The order of 2 forms of C₄H₃ClO, by two-sided energy bounds

A. 2-Chlorofuran, C₄H₃ClO, is the planar ring O–C(Cl)–CH–CH–CH, numbered 1 to 5 in that order, with Cl6 on C2. The ring atoms lie on a circle in the yz plane, with z pointing from its centre to O1 and numbers increasing from +z towards +y, and outside bonds are radial. It has O1–C2 = 1.34, C2–C3 = 1.38, C3–C4 = 1.43, C4–C5 = 1.37, C5–O1 = 1.35, C2–Cl6 = 1.71 and C–H = 1.09 Å. Its state is the lowest ¹A′ in Cs, from π₁² π₂² π₃² π₄².
B. 3-Chlorofuran, C₄H₃ClO, is the planar ring O–CH–C(Cl)–CH–CH, numbered 1 to 5 in that order, with Cl6 on C3. The ring atoms lie on a circle in the yz plane, with z pointing from its centre to O1 and numbers increasing from +z towards +y, and outside bonds are radial. It has O1–C2 = 1.34, C2–C3 = 1.38, C3–C4 = 1.43, C4–C5 = 1.37, C5–O1 = 1.34, C3–Cl6 = 1.73 and C–H = 1.09 Å. Its state is the lowest ¹A′ in Cs, from π₁² π₂² π₃² π₄².

At each geometry Ĥ is the Coulomb Hamiltonian of 8 π electrons (44 more are frozen) in 6 orbitals: the highest occupied π orbitals of restricted Hartree–Fock in cc-pVDZ, and the virtual combinations that complete the STO-3G π space by largest overlap. Its rounded integrals define a finite-basis problem, not the continuum one. Bound the energy differences, in mEh, from k Lanczos steps on each Hartree–Fock (HF) determinant. Bounds are rounded outwards. Widths are taken from the printed bounds; other table entries, intermediate steps and diagnostics use unrounded values.

As exceptions, Ritz differences, bounds on differences and percentages based on them come from bounds that are already rounded. The percentage after “at least” is rounded down.

Count each spectrum from its own HF energy (−687.550 Eh for A), so that the first Lanczos element is a₁ = 0. Later diagonal elements are a_k, and off-diagonal ones b_k. β is the second level rounded down, proved by an untimed Cholesky factorization of the whole matrix with its lowest state lifted. Percentages are the largest uncertified weights of excitations.
form | HF energy | states | second level | β | largest part of b₁² | b₁ | a₂ | b₂
A | 0 | 105 | 40% π₃ → π₅ | 264 | 22% π₃ π₄ → π₅ π₆ | 202.17 | 880.39 | 364.03
B | −3.07181 | 105 | 38% π₃ → π₅ | 263 | 18% π₃ π₄ → π₅ π₆ | 202.90 | 883.64 | 363.73

The lowest Ritz value U is an upper bound, and Temple's U − σ²/(β − U) a lower one. Lehmann's, the best from the same moments, is the lowest level after adding the diagonal element that makes β an eigenvalue. Take k = 2. For B, U = 883.64/2 − √(883.64²/4 + 202.90²) ≈ −44.36, with the residual σ = 363.73×44.36/√(202.90² + 44.36²) = 77.69, so Temple gives −44.36 − 77.69²/307.36 > −64.1. Lehmann's extra element is 263 + 363.73²/(883.64 − 263 + 202.90²/263) = 433.2, which gives −60.9. For A, U = 880.39/2 − √(880.39²/4 + 202.17²) ≈ −44.21, with the residual σ = 364.03×44.21/√(202.17² + 44.21²) = 77.77, so Temple gives −44.21 − 77.77²/308.21 ≈ −63.9. Lehmann's extra element is 264 + 364.03²/(880.39 − 264 + 202.17²/264) = 435.8, which gives −60.7.

To enclose the difference between A and B (uncertified, 3.136), start from that of the HF energies, add a bound on the first one's correlation energy, and subtract the opposite bound on the second's. The correlation energies shown use Lehmann's bound:
k | ms | correlation, B | correlation, A | Ritz difference (no bound) | Temple | Lehmann | width/difference
1 | 0.4 | [−156.6, 0] | [−154.9, 0] | 3.1 | [−151.9, 159.7] | [−151.9, 159.7] | 99
2 | 0.6 | [−60.9, −44.3] | [−60.7, −44.2] | 3.2 | [−16.6, 23.0] | [−13.4, 19.8] | 11
3 | 0.8 | [−52.0, −48.8] | [−52.0, −48.7] | 3.17 | [−1.3, 7.4] | [−0.2, 6.4] | 2.1
4 | 1 | [−50.20, −49.66] | [−50.15, −49.57] | 3.16 | [2.39, 3.87] | [2.58, 3.71] | 0.36
6 | 1 | [−49.873, −49.854] | [−49.814, −49.786] | 3.14 | [3.091, 3.170] | [3.111, 3.159] | 0.015
8 | 2 | [−49.863, −49.861] | [−49.799, −49.796] | 3.14 | [3.132, 3.139] | [3.133, 3.139] | 0.0019

Against the uncertified −49.862 and −49.797, the printed upper bounds at k = 4 are off by 0.202 and 0.227, which cancel to 0.025 in their difference. In the enclosure they add, along with Lehmann's 0.338 and 0.353, to 1.12 before its own rounding. The first row to prove that A lies above B is k = 4. Correlation within this space raises the difference by at least 1.9%.

form | largest weights (uncertified) | correlation, k = 8 | above B | kJ/mol | CCSD(T), kJ/mol
A | 94% RHF and 1.9% π₃ π₄ → π₅ π₆ | [−49.799, −49.796] | [3.133, 3.139] | [8.22, 8.25] | 5
B | 94% RHF and 1.8% π₄² → π₅² | [−49.863, −49.861] | 0 | 0 | 0

The last column, uncertified, correlates the valence electrons in all of cc-pVDZ. It puts A 39% below the middle of its interval, an effect of the small space that the bounds do not cover.